Cutting an acyclic C₁₄H₁₆ cation into fragments: lower bounds in the extended Hubbard model

The neutral parent is C₁₄H₁₆, with the SMILES [CH2]C([CH2])=CC=CC=C(C=C)C(=C)C=C. Its 14 carbons, numbered in that order, have one π orbital each, and the 13 bonds are 1–2–3, 4–5–…–10, 11–12, 13–14, 2–4, 8–11 and 11–13. The Hamiltonian is H = −t Σ hᵢⱼ + U Σ nᵢ↑nᵢ↓ + V Σ (nᵢ − 1)(nⱼ − 1), where hᵢⱼ = Σσ (c†ᵢσ cⱼσ + h.c.) hops along a bond. Here t = 1, U = 4 and V = 1 on the bonds, so energies are in units of t.

We bound E₀, the lowest energy of this finite lattice model with 13 π electrons, using interacting pieces of at most six atoms.

Bounds are rounded outwards (lower ones down, upper ones up). Gaps and percentages come from the printed numbers.

From above, the best determinant found gives −8.458 and a matrix-product state of bond dimension 200 gives E₀ ≤ −9.955, with a hopping energy of −14.1. For a lower bound, put xᵢ = nᵢ − 1 and qᵢ = xᵢ²/2. Since Σxᵢ = −1, the on-site terms equal 4Σqᵢ − 2, and any multiple μ(Σxᵢ + 1) can be subtracted. If H is cut into pieces, E₀ is at least the sum of their lowest eigenvalues, each taken over all electron numbers N and spins S (Anderson's bound).

Start with the bonds. Each term is shared equally among those of the 13 pieces that contain it. Here μ = −2.4, which leaves a constant of 0.4. Like pieces share a row.

piece | how many | N, S | energy ≥
−h₁₂ + 4q₁ + (4/3)q₂ + 2.4x₁ + 0.8x₂ + x₁x₂ | 3 | 2, 0 | −1.6061
−h₂₄ + (4/3)q₂ + 2q₄ + 0.8x₂ + 1.2x₄ + x₂x₄ | 4 | 2, 0 | −1.7226
−h₄₅ + 2(q₄ + q₅) + 1.2(x₄ + x₅) + x₄x₅ | 3 | 2, 0 | −1.5616
−h₈,₁₁ + (4/3)(q₈ + q₁₁) + 0.8(x₈ + x₁₁) + x₈x₁₁ | 1 | 2, 0 | −1.8403
−h₉,₁₀ + 2q₉ + 4q₁₀ + 1.2x₉ + 2.4x₁₀ + x₉x₁₀ | 2 | 2, 0 | −1.3630

So E₀ ≥ 0.4 − 3×1.6061 − 4×1.7226 − 3×1.5616 − 1.8403 − 2×1.3630 = −20.5598. The pieces' ground states disagree: ⟨q₉⟩ is 0.172 in {9, 10} but 0.216 in {8, 9} (the symmetry-averaged trial state has 0.146). Moving a little of a term to the piece where it contributes the higher energy raises the sum.

The next table tunes the shares, then adds a free-electron piece that spans the whole graph (its minimum is −Σ|one-electron levels|), and then lets overlapping pieces trade terms Sᵢ·Sⱼ, xᵢxⱼ and longer hops that cancel in the sum. Each entry has its own tuned μ. A piece that lies inside a larger one is dropped.

pieces | how many | atoms in each | equal | tuned | free piece | trades | gap/hopping energy | seconds
bonds | 13 | 2 | −20.56 | −20.02 | −14.41 | −14.41 | 32% | 0.7
stars (an atom and its neighbours) | 9 | 3–4 | −12.42 | −11.33 | −11.33 | −11.28 | 9.4% | 1.4
connected triples | 15 | 3 | −13.91 | −12.64 | −12.31 | −12.14 | 15% | 1.4
connected sets of four | 18 | 4 | −13.74 | −11.07 | −11.07 | −10.86 | 6.4% | 7.1
bonds with all their neighbours | 8 | 4–6 | −12.43 | −10.70 | −10.70 | −10.52 | 4.0% | 11

For the bonds with all their neighbours, the three steps remove 70%, 0% and 7% of the equal shares' gap.

Here is a whole certificate on the bonds with all their neighbours, with the shares from the column “tuned” rounded. Here μ = −1.2, which leaves a constant of −0.8. Two pieces are left with no terms. A piece's slack is its mean in the trial state less its bound.

piece | copies | N, S | energy ≥ | slack
−(h₁₂ + h₂₃ + h₂₄) − 0.45h₄₅ + 4(q₁ + q₂ + q₃) + 3.05q₄ + 0.85q₅ + 1.2(x₁ + x₂ + x₃) + 0.85x₄ + 0.45x₅ + x₁x₂ + x₂x₃ + x₂x₄ + 0.55x₄x₅ | 1 | 4, 1 | −2.359 | 0.105
−0.55h₄₅ − 0.8h₅₆ − 0.4h₆₇ + 0.95q₄ + 2.85q₅ + 2.4q₆ + 0.7q₇ + 0.35(x₄ + x₇) + 0.6x₅ + 0.75x₆ + 0.45(x₄x₅ + x₆x₇) + 0.7x₅x₆ | 1 | 4, 0 | −1.469 | 0.161
−0.2h₅₆ − 0.55h₆₇ − 0.35h₇₈ + 0.3q₅ + 1.5q₆ + 2.05q₇ + 0.25q₈ + 0.15(x₅ + x₈) + 0.4(x₆ + x₇) + 0.3(x₅x₆ + x₇x₈) + 0.4x₆x₇ | 1 | 4, 0 | −0.948 | 0.138
−0.05(h₆₇ + h₈₉ + h₈,₁₁) − 0.15h₇₈ + 0.1q₆ + 0.45q₇ + 0.4q₈ + 0.05(q₉ + q₁₁) + 0.05x₆ + 0.15(x₇ + x₈) + 0.15x₆x₇ + 0.1(x₇x₈ + x₈x₉) + 0.05x₈x₁₁ | 1 | 6, 0 | −0.273 | 0.060
−0.5h₇₈ − 0.95h₈₉ − 0.35h₈,₁₁ − h₉,₁₀ + 0.8q₇ + 2.75q₈ + 3.95q₉ + 4q₁₀ + 0.4q₁₁ + 0.3x₇ + 0.75x₈ + 1.2(x₉ + x₁₀) + 0.15x₁₁ + 0.6x₇x₈ + 0.9x₈x₉ + 0.55x₈x₁₁ + x₉x₁₀ | 1 | 4, 0 | −2.213 | 0.226
−0.6h₈,₁₁ − (h₁₁,₁₂ + h₁₁,₁₃ + h₁₃,₁₄) + 0.6q₈ + 3.55q₁₁ + 4(q₁₂ + q₁₃ + q₁₄) + 0.15x₈ + 1.05x₁₁ + 1.2(x₁₂ + x₁₃ + x₁₄) + 0.4x₈x₁₁ + x₁₁x₁₂ + x₁₁x₁₃ + x₁₃x₁₄ | 1 | 4, 0 | −2.686 | 0.103

So E₀ ≥ −0.8 − 2.359 − 1.469 − 0.948 − 0.273 − 2.213 − 2.686 = −10.748. The slacks add up to 0.793, which is this certificate's gap, and 28% of that lies in the piece on {7, 8, 9, 10, 11}. The best entry in the table of all the cuts gives −10.52 ≤ E₀ ≤ −9.955.